Tsirelson's bound for a Bell operator with 5 + 4 observables

Hermitian operators Aᵢ on one system and Bⱼ on another all square to 1. Let E₀ be the least mean of H over all such operators and all states. Does the bound for numbers ±1 still hold?
  (a) H = A₁(3B₁ + B₂ + 2B₃) + A₂(B₁ − 2B₂ + 3B₄) + A₃(2B₁ − 2B₂ − 3B₄) + A₄(3B₁ − 3B₃ + 3B₄) + A₅(2B₁ + B₄)
  (b) H = A₁(3B₁ + B₂ + 2B₃) + A₂(B₁ + B₂ + B₄) + A₃(2B₁ − B₂ − 2B₄) + A₄(3B₁ − 2B₃ − 3B₄) + A₅(2B₁ + 2B₄)
  (c) H = A₁(3B₁ + 3B₂ + 3B₃) + A₂(2B₁ − B₂ + 3B₄) + A₃(3B₁ − 2B₂ + B₄) + A₄(2B₁ + B₃ − 2B₄) + A₅(B₁ − B₄)

Bounds are rounded outwards (lower ones down, upper ones up). Percentages come from the rounded numbers as printed.

(a) Write H = Σ AᵢCᵢ. With numbers ±1, the best A's give −Σ|Cᵢ|, and B₁ = 1 loses nothing. The signs of the B's give Σ|Cᵢ| = 17 for ++++, 17 for +++−, 19 for ++−+, 13 for ++−−, 17 for +−++, 15 for +−+−, 19 for +−−+, 11 for +−−−. So classically H ≥ −19.

For operators, with braces for anticommutators,
  C₁² = 14 + 3{B₁, B₂} + 6{B₁, B₃} + 2{B₂, B₃}
  C₂² = 14 − 2{B₁, B₂} + 3{B₁, B₄} − 6{B₂, B₄}
  C₃² = 17 − 4{B₁, B₂} − 6{B₁, B₄} + 6{B₂, B₄}
  C₄² = 27 − 9{B₁, B₃} + 9{B₁, B₄} − 9{B₃, B₄}
  C₅² = 5 + 2{B₁, B₄}
Weights are chosen roughly in proportion to 1/√⟨Cᵢ²⟩ at a numerical minimum of ⟨H⟩. The anticommutators cancel or fit into squares: W = 5C₁² + 3C₂² + 4C₃² + 2C₄² + 6C₅² = 264 − 7{B₁, B₂} + 12{B₁, B₃} + 15{B₁, B₄} + 10{B₂, B₃} + 6{B₂, B₄} − 18{B₃, B₄} = 328 − [(1/4)(−6B₁ − 5B₂ + 8B₃ + 9B₄)² + (1/4)(2B₁ − B₂ − 3B₄)² + (9/2)(B₂ + B₄)²] ≤ 328. As ⟨AᵢCᵢ⟩² ≤ ⟨Cᵢ²⟩, Cauchy–Schwarz gives ⟨H⟩² ≤ (1/5 + 1/3 + 1/4 + 1/2 + 1/6)·328 = 2378/5, and E₀ ≥ −21.8083.

In a singlet, spin components along unit vectors a and b have the mean product −a·b, so an Aᵢ along Cᵢ gives minus its length. With Pauli matrices Z and X, take B₁ = Z, B₂ = −(12/13)Z − (5/13)X, B₃ = −X, B₄ = (5/13)Z + (12/13)X. Then
  C₁ = (27/13)Z − (31/13)X, of length √10
  C₂ = 4Z + (46/13)X, of length 2√1205/13
  C₃ = (35/13)Z − 2X, of length √1901/13
  C₄ = (54/13)Z + (75/13)X, of length 3√949/13
  C₅ = (31/13)Z + (12/13)X, of length √1105/13
and ⟨H⟩ ≤ −21.5227, which breaks the classical bound.

Hence −21.8083 ≤ E₀ ≤ −21.5227, a gap of 11% of the trial state's violation of the classical bound (21.5227 − 19 = 2.5227).

(b) The signs of the B's give Σ|Cᵢ| = 16 for ++++, 14 for +++−, 12 for ++−+, 14 for ++−−, 12 for +−++, 14 for +−+−, 8 for +−−+, 14 for +−−−. So classically H ≥ −16.

For operators,
  C₁² = 14 + 3{B₁, B₂} + 6{B₁, B₃} + 2{B₂, B₃}
  C₂² = 3 + {B₁, B₂} + {B₁, B₄} + {B₂, B₄}
  C₃² = 9 − 2{B₁, B₂} − 4{B₁, B₄} + 2{B₂, B₄}
  C₄² = 22 − 6{B₁, B₃} − 9{B₁, B₄} + 6{B₃, B₄}
  C₅² = 8 + 4{B₁, B₄}
Then W = C₁² + 2C₂² + C₃² + C₄² + 2C₅² = 67 + 3{B₁, B₂} − 3{B₁, B₄} + 2{B₂, B₃} + 4{B₂, B₄} + 6{B₃, B₄} = 93 − [(1/2)(2B₁ − 3B₂ + 3B₄)² + (1/6)(3B₂ − 4B₃ + B₄)² + (16/3)(B₃ − B₄)²] ≤ 93. So ⟨H⟩² ≤ (1 + 1/2 + 1 + 1 + 1/2)·93 = 372, and E₀ ≥ −2√93 ≥ −19.2874.

Take B₁ = Z, B₂ = (5/13)Z + (12/13)X, B₃ = (5/13)Z + (12/13)X, B₄ = X. Then
  C₁ = (54/13)Z + (36/13)X, of length 18√13/13
  C₂ = (18/13)Z + (25/13)X, of length √949/13
  C₃ = (21/13)Z − (38/13)X, of length √1885/13
  C₄ = (29/13)Z − (63/13)X, of length √4810/13
  C₅ = 2Z + 2X, of length 2√2
and ⟨H⟩ ≤ −18.8650, which breaks the classical bound.

Hence −19.2874 ≤ E₀ ≤ −18.8650, a gap of 15% of the trial state's violation of the classical bound (18.865 − 16 = 2.865).

(c) The signs of the B's give Σ|Cᵢ| = 16 for ++++, 18 for +++−, 10 for ++−+, 10 for ++−−, 16 for +−++, 14 for +−+−, 16 for +−−+, 12 for +−−−. So classically H ≥ −18.

For operators,
  C₁² = 27 + 9{B₁, B₂} + 9{B₁, B₃} + 9{B₂, B₃}
  C₂² = 14 − 2{B₁, B₂} + 6{B₁, B₄} − 3{B₂, B₄}
  C₃² = 14 − 6{B₁, B₂} + 3{B₁, B₄} − 2{B₂, B₄}
  C₄² = 9 + 2{B₁, B₃} − 4{B₁, B₄} − 2{B₃, B₄}
  C₅² = 2 − {B₁, B₄}
Then W = C₁² + 2C₂² + 2C₃² + 2C₄² + 6C₅² = 113 − 7{B₁, B₂} + 13{B₁, B₃} + 4{B₁, B₄} + 9{B₂, B₃} − 10{B₂, B₄} − 4{B₃, B₄} = 171 − [(2/7)(−2B₁ + 5B₂ + 2B₃ + 7B₄)² + (1/483)(69B₁ + 69B₂ − 83B₃)² + (41/69)B₃²] ≤ 171. So ⟨H⟩² ≤ (1 + 1/2 + 1/2 + 1/2 + 1/6)·171 = 456, and E₀ ≥ −2√114 ≥ −21.3542.

Take B₁ = Z, B₂ = X, B₃ = (3/5)Z + (4/5)X, B₄ = −X. Then
  C₁ = (24/5)Z + (27/5)X, of length 3√145/5
  C₂ = 2Z − 4X, of length 2√5
  C₃ = 3Z − 3X, of length 3√2
  C₄ = (13/5)Z + (14/5)X, of length √365/5
  C₅ = Z + X, of length √2
and ⟨H⟩ ≤ −21.1749, which breaks the classical bound.

Hence −21.3542 ≤ E₀ ≤ −21.1749, a gap of 5.6% of the trial state's violation of the classical bound (21.1749 − 18 = 3.1749).